One electron on the bare nuclei of C₄H₆N₂Si (SMILES [SiH3]c1ncccn1)

The 13 nuclei of C₄H₆N₂Si are fixed by this idealized Z-matrix, in bohr and degrees:
Si1
C2 Si1 3.5
N3 C2 2.55 Si1 118
C4 N3 2.55 C2 116.5 Si1 180
C5 C4 2.6 N3 123.5 C2 0
C6 C5 2.6 C4 115.5 N3 0
N7 C6 2.55 C5 123.5 C4 0
H8 Si1 2.8 C2 112 N3 143
H9 Si1 2.8 C2 111.5 N3 −97
H10 Si1 2.8 C2 112.5 N3 23
H11 C4 2.05 N3 115.5 C2 180
H12 C5 2.05 C4 122 N3 180
H13 C6 2.05 C5 121 C4 180
One nonrelativistic electron in ℝ³ has H = −½Δ − Σ Zᵢ/rᵢ in atomic units. We enclose the deepest levels of this ion, C₄H₆N₂Si⁵⁷⁺.

Bounds are rounded outwards (lower ones down, upper ones up). Percentages come from the printed numbers.

Near a nucleus Z, the other 12 attract by Φ + U₁ + U₂ + …, where the multipole Uₗ has the angular mean square (Mₗrˡ)²/(2l+1), so M₁ is the field. Its 1s level should be near e = −Z²/2 − Φ. Distances are shown rounded, but all sums use them unrounded.
Si1: Φ = 6/3.5 + 7/5.21 + 6/7.57 + 6/8.62 + 6/7.56 + 7/5.19 + 3×1/2.8 + 1/9.11 + 1/10.7 + 1/9.09 ≈ 8.073, so e ≈ −106.073. The fields, 0.49 from C2, 0.26 from N7, 0.26 from N3, 0.13 from H8 and 8 more, combine to M₁ = 1.12; M₂ = 0.209 and M₃ = 0.081.

Cutting space into disjoint balls and their exterior, with Neumann conditions, lowers every level. For a nucleus alone in a ball of radius d, the slopes of hydrogen's regular s and p solutions at Zd give floors, in units of Z²: Si (d = 1) has its first two levels above −0.501×196 and −0.127×196; N (d = 0.7) has no level under −0.508×49; C (d = 0.7) has no level under −0.522×36; H (d = 0.6) has no level under −2.557. In N7's ball the others attract by at most Σ Z/(distance − 0.7) ≈ 14/4.49 + 2×6/1.85 + 7/3.81 + 6/4.43 + 6/3.84 + 1/5.24 + 1/5.86 + 1/6.76 + 1/6.48 + 1/5.70 + 1/3.20, which rounds up to 15.6. The exterior's potential is harmonic, so it is lowest on some ball's surface. For each ball, here are that attraction, the floors under its first two levels, and the floor under the potential on its surface.
ball | others | first | second | surface
Si1 | 10.4 | −108.6 | −35.3 | −24.4
C2 | 18.5 | −37.3 | – | −27.1
N3 | 15.5 | −40.4 | – | −25.5
C4, C6 | 15.5 | −34.3 | – | −24.1
C5 | 14.8 | −33.6 | – | −23.4
N7 | 15.6 | −40.5 | – | −25.6
H11 (the worst H) | 13.6 | −16.2 | – | −15.3
So at most one level lies under ρ = −40.5, set by N7's first level, and the ground energy is at least −108.6, against −1682 for the united atom. The balls tried give no ρ a full hartree above the 1s levels of C and N, so those aren't enclosed.

With that count, Temple's lower bound lies about σ²/(−40.5 − e) under the energy of a trial function with variance σ². A plain 1s has σ² ≈ M₁²/Z² + 9M₂²/2Z⁴ + 45M₃²/Z⁶. The factor 1 + Σ Uₗ(1/(lZ²) + r/((l+1)Z)), over l ≤ L, cancels those multipoles and gains about 9M₁²/4Z⁴ + 15M₂²/2Z⁶ + 525M₃²/8Z⁸.
Si1: σ² ≈ 1.12²/196 + 0.209²/8537 + 0.081²/167323 ≈ 0.0064, and with every remainder bounded it is at most 0.0065, costing 0.0065/65.6 = 9.9×10⁻⁵. Polarizing gains 7.3×10⁻⁵ + 4.4×10⁻⁸ + 2.9×10⁻¹⁰, and leaves σ² ≤ 5.8×10⁻⁶, 8.2×10⁻⁸, 4.0×10⁻⁸ for L = 1, 2, 3.

Temple's and Ritz's bounds take 0.1 s of interval arithmetic. The table has the level's enclosure without polarization, its widths before rounding as L grows, and the best enclosure.
level | near | L=0 | widths at L=1, 2, 3 | best | width/Φ
1 | Si1 | [−106.073221, −106.073121] | 9×10⁻⁸, 1×10⁻⁹, 5×10⁻¹⁰ | [−106.073195745, −106.073195743] | 2×10⁻⁸%

To more digits Si1's e is in [−106.0731217, −106.0731216], so level 1 lies between 7.40×10⁻⁵ and 7.42×10⁻⁵ below it. The balls' −108.6 was 2.4% too low.